Pairing of 26 active neutrons in orbits of a spherical Nilsson potential: quasi-spin bounds

Above a frozen core, the model keeps four levels (2p1/2, 1g9/2, 0i11/2, 0j15/2) at ε = 0, 3.3, 4.8, 5.1 MeV, with room for Ω = 1, 5, 6, 8 time-reversed pairs. All 26 neutrons are paired (seniority 0). With p_j pairs in level j, and S₊ = Σ S_j₊ creating a pair in any state,
H = 6.6 p₂ + 9.6 p₃ + 10.2 p₄ − G S₊S₋, G = 0.4 MeV.
Bound the lowest energy E in this sector.

Bounds are rounded outwards (lower ones down, upper ones up), and the terms that go into them to the safe side. Gaps come from the printed numbers, unless stated otherwise.

The levels are quasi-spins 1/2, 5/2, 3, 4, with S_j₊S_j₋ = p_j(Ω_j − p_j + 1). The Fermi sea p = (1, 5, 6, 1) gives E ≤ 100.8 − 0.4·(1·1 + 5·1 + 6·1 + 1·8) = 92.8. The total quasi-spin is ≤ 10, so its Casimir gives S₊S₋ ≤ 13·8 = 104 and E ≥ 100.8 − 0.4·104 = 59.2. The state φ that attains 104 fills each level to 13/20, and has energy (13/20)·172.2 − 41.6 ≤ 70.33.

Cauchy–Schwarz. Here the hole ordering S₊S₋ = S₋S₊ + 6 does better. With weights w = 0.033, 0.219, 0.323, 0.425 of sum 1, S₋S₊ ≤ Σ S_j₋S_j₊/w_j, so H ≥ Σ f_j(p_j) − 2.4 with convex f_j:
f₁ = −(0.4/0.033)(p + 1)(1 − p), increments 12.12
f₂ = 6.6 p − (0.4/0.219)(p + 1)(5 − p), increments 1.12, 4.77, 8.43, 12.08, 15.73
f₃ = 9.6 p − (0.4/0.323)(p + 1)(6 − p), increments 4.65, 7.12, 9.60, 12.08, 14.55, 17.03
f₄ = 10.2 p − (0.4/0.425)(p + 1)(8 − p), increments 4.55, 6.44, 8.32, 10.20, 12.08, 13.96, 15.85, 17.73
The 13 smallest increments end at 12.08 (next: 12.12) and give p = (0, 4, 4, 5), so E ≥ −12.122 + 17.267 + 26.016 + 34.058 − 2.4 ≥ 62.81.

Schur complement. The state φ draws 13 of 20 places without replacement, so its energy variance is (13·7/19)·[1603.08/20 − (172.2/20)²] ≤ 28.842. Orthogonal to φ the quasi-spin is ≤ 9, so S₊S₋ ≤ 12·7 and H ≥ 100.8 − 0.4·84 = 67.2. The lower root of (70.33 − E)(67.2 − E) = 28.842 gives E ≥ 63.17.

Two-level pieces. Write H as a sum of three pieces, each with one step of the spectrum and a share of G, so that E is at least the sum of their minima. With q pairs above level k, a piece is tridiagonal in q, for two quasi-spins that Perron–Frobenius makes maximal.
k | piece | quasi-spins | q | lowest ≥
1 | 6.6 q − 0.072 S₊S₋ | 1/2, 19/2 | 12 to 13 | 72.149
2 | 3 q − 0.264 S₊S₋ | 3, 7 | 7 to 13 | −1.714
3 | 0.6 q − 0.064 S₊S₋ | 6, 4 | 1 to 8 | −3.868
Piece 1 has diagonal (72.216, 79.248) and off-diagonal −0.072·(√91). Shifted by −72.149, its pivots are 0.0670, 0.058 > 0.
Piece 2 has diagonal (4.632, 6.576, 9.576, 13.632, 18.744, 24.912, 32.136) and off-diagonal −0.264·(√336, √540, √600, √528, √360, √156). Shifted by 1.714, its pivots are 6.35, 4.60, 3.11, 1.89, 0.999, 1.50, 27 > 0.
Piece 3 has diagonal (−0.68, −1.104, −1.272, −1.184, −0.84, −0.24, 0.616, 1.728) and off-diagonal −0.064·(√168, √396, √600, √720, √720, √588, √336). Shifted by 3.868, its pivots are 3.19, 2.55, 1.96, 1.43, 0.965, 0.573, 0.281, 0.70 > 0.
Summing all three, E ≥ 66.56.

Barta. No off-diagonal element of H is positive, so E is at least the least local energy Hψ/ψ of any ψ > 0. With the amplitude Π x_j^p_j on each placement of the 13 pairs, Hψ/ψ = Σ 2ε_j p_j − G[13 + (Σ p_j/x_j)(Σ (Ω_j − p_j) x_j)]. For x = 1, 0.597, 0.422, 0.388, the five lowest of the 59 fillings p and the highest are
(0, 0, 5, 8): 129.6 − 0.4·(13 + 32.4669·4.407) ≥ 67.167
(1, 5, 6, 1): 100.8 − 0.4·(13 + 26.1706·2.716) ≥ 67.168
(1, 0, 4, 8): 120 − 0.4·(13 + 31.0973·3.829) ≥ 67.171
(1, 5, 0, 7): 104.4 − 0.4·(13 + 27.4165·2.92) ≥ 67.177
(1, 5, 5, 2): 101.4 − 0.4·(13 + 26.3782·2.75) ≥ 67.183
(0, 4, 6, 3): 114.6 − 0.4·(13 + 28.6502·3.537) ≥ 68.865
So E ≥ 67.167.

The projected BCS state (S₁₊ + 0.55 S₂₊ + 0.38 S₃₊ + 0.35 S₄₊)¹³|0⟩/13! has a squared norm of about 2.76×10⁻⁵, the t¹³ coefficient of (1 + t) (1 + 0.3025 t)⁵ (1 + 0.1444 t)⁶ (1 + 0.1225 t)⁸. It has ⟨p⟩ ≈ 0.921, 3.87, 3.66, 4.55 and, from unrounded values, Σ 2ε_j⟨p_j⟩ ≤ 107.08895 and ⟨S₊S₋⟩ ≥ 98.79767, so E ≤ 107.08895 − 0.4·98.79767 ≤ 67.5699. Barta's least and greatest local energies Hψ/ψ for a converged ψ > 0 (59 components, 10 ms) give 67.5691 ≤ E ≤ 67.5692, with ⟨p⟩ ≈ 0.919, 3.86, 3.66, 4.56. That upper bound is a gain of 25.2308 MeV on the sea, of which this projected state misses 0.0028%.

The column G = 0.4 gives the gap from each lower bound above to 67.5692, as a share of that gain. The other two use their own gains, and retuned, unrounded bounds.
method | G = 0.1 | G = 0.4 | G = 1.6 | time
Casimir | 138% | 33% | 8.3% | <1 ms
Cauchy–Schwarz | 20% | 19% | 19% | 70 ms
Schur | 152% | 17% | 0.37% | <1 ms
two-level pieces | 20% | 4.0% | 0.38% | 30 ms
Barta | 10% | 1.6% | 0.14% | 50 ms